Five strictly correlated electrons in a dome-shaped dot

In the continuous plane, five electrons have a density ρ ∝ (1 − r²/4)² for r < 2. Pairs at distance d repel with w = exp(−d/5)/d. V is the least mean repulsion of any plan, a joint distribution of the 5 positions with density ρ.

Bounds on V are rounded outwards (lower ones down, upper ones up), and percentages come from the printed numbers unless stated otherwise.

A first bound uses only ∫r²ρ = 5·1 = 5. As Σ_{i<j} d² = 5Σ|r_i|² − |Σr_i|², the mean d² of the 10 pairs is at most (1/2)·5 = 2.5, and since w is falling and convex in d², V is at least 10 times w at that d²: V ≥ 4.60.

Upper bounds. The mean number N(r) within r is 1, 2, … at r = 0.535, 0.791, 1.03, 1.29. Cut ρ into 2000 thin annuli of equal weight, deal them into 400 equally likely configurations, optimize each one's angles and rotate it at random. Placing electrons at N(r) = t, 1 + t, 2 + t, … for 0 < t < 1 gives V ≤ 5.7032, the zigzag t, 2 − t, 2 + t, 4 − t, 4 + t gives 5.6306, and annealing the deal gives 5.6157 (7 s).

Lower bounds. Suppose w ≥ g = u(r) + u(r′) + Σ_{l≤L} K_l(r, r′) cos lθ at all radii and mutual angles θ, where each kernel K_l is positive semidefinite. Summed over all pairs and self-pairs, its term is a sum of squared multipole moments, which average at least those of ρ (zero for l > 0). So V ≥ 4∫ρu + ½∬ρρK₀ − ½Σ∫ρK_l(r, r). A semidefinite program finds g in 16 radial splines, and interval arithmetic checks it everywhere, lowering it slightly where needed. Gaps to the best plan are relative to its repulsion:
L | unknowns | V ≥ | gap | time | g at r = r′ = 0.91
0 | 136 | 4.2494 | 24% | 3 s | 0.382
1 | 272 | 5.3981 | 3.9% | 4 s | 0.587 + 0.265 cos θ
2 | 408 | 5.5982 | 0.31% | 4 s | 0.689 + 0.396 cos θ + 0.089 cos 2θ
3 | 544 | 5.6072 | 0.15% | 4 s | 0.722 + 0.443 cos θ + 0.122 cos 2θ + 0.019 cos 3θ
4 | 680 | 5.6075 | 0.15% | 6 s | 0.721 + 0.443 cos θ + 0.121 cos 2θ + 0.018 cos 3θ
Terms of g under 0.0005 in size are left out.

So 5.6075 ≤ V ≤ 5.6157. What follows is uncertified. In the best plan, multipole fluctuations account for 7% of the unrounded gap (l = 0), 32% (l = 1), 2% (l = 2), 16% (l = 3) and 4% (l = 4). The rest is any other l, w − g on the plan's pairs, and discretization.

The bound's derivative approximates the Kantorovich potential v = δV/δρ; a trap −v would balance the repulsion. The last three columns are averages over the best plan, for an electron at r and for the count within r:
r | N(r) | ρ | v − v(1.6) | outward force | distance to nearest neighbour | count's variance
0.23 | 0.20 | 1.2 | 2.10 | 0.72 | 1.0 | 0.16
0.41 | 0.60 | 1.1 | 1.92 | 1.2 | 1.0 | 0.24
0.56 | 1.09 | 1.0 | 1.69 | 1.8 | 0.97 | 0.08
0.68 | 1.54 | 0.93 | 1.48 | 1.9 | 0.99 | 0.27
0.8 | 2.04 | 0.84 | 1.26 | 1.9 | 1.0 | 0.45
0.91 | 2.51 | 0.75 | 1.06 | 1.8 | 1.0 | 0.40
1 | 2.89 | 0.67 | 0.894 | 1.8 | 1.1 | 0.12
1.1 | 3.30 | 0.58 | 0.720 | 1.7 | 1.1 | 0.23
1.3 | 4.04 | 0.40 | 0.400 | 1.5 | 1.2 | 0.33
1.4 | 4.34 | 0.31 | 0.257 | 1.4 | 1.2 | 0.22
1.6 | 4.77 | 0.15 | 0 | 1.2 | 1.3 | 0.18

How closely the rounded series for g follow w at r = r′ = 0.91:
θ | w | L = 1 | L = 2 | L = 4
15° | 4.014 | 0.843 | 1.149 | 1.266
30° | 1.932 | 0.816 | 1.076 | 1.165
45° | 1.249 | 0.774 | 0.969 | 1.022
60° | 0.916 | 0.720 | 0.843 | 0.864
75° | 0.723 | 0.656 | 0.714 | 0.718
90° | 0.601 | 0.587 | 0.600 | 0.600
105° | 0.519 | 0.518 | 0.509 | 0.514
120° | 0.463 | 0.455 | 0.447 | 0.457
150° | 0.400 | 0.358 | 0.391 | 0.398
180° | 0.382 | 0.322 | 0.382 | 0.381

Each program's dual is a relaxed pair distribution. In any plan 5 + 2⟨Σ_{i<j} cos lθ⟩ is a mean square, but these distributions need to keep it nonnegative only for l ≤ L:
l | L = 1 | L = 2 | L = 4 | plan
1 | 0.2 | 0.3 | 0.5 | 0.5
2 | −11 | 0.4 | 0.5 | 0.5
3 | 16 | −5 | 0.5 | 0.9
4 | 13 | 19 | 13 | 11
5 | −7 | 1.3 | 3 | 6
6 | 4 | 6 | 6 | 3

Some of the plan's configurations, as radii and angles from the outermost, with their repulsion before rounding:
1.2 at 0°, 1.1 at 97°, 0.97 at 270°, 0.87 at 183°, 0.16 at 24°: repulsion 5.70
1.3 at 0°, 1.3 at 108°, 0.82 at 277°, 0.81 at 190°, 0.29 at 51°: repulsion 5.67
1.5 at 0°, 1.2 at 114°, 0.83 at 281°, 0.68 at 193°, 0.37 at 45°: repulsion 5.63
1.4 at 0°, 1.4 at 123°, 0.71 at 286°, 0.69 at 197°, 0.44 at 61°: repulsion 5.64
1.5 at 0°, 1.4 at 129°, 0.72 at 289°, 0.61 at 198°, 0.51 at 60°: repulsion 5.62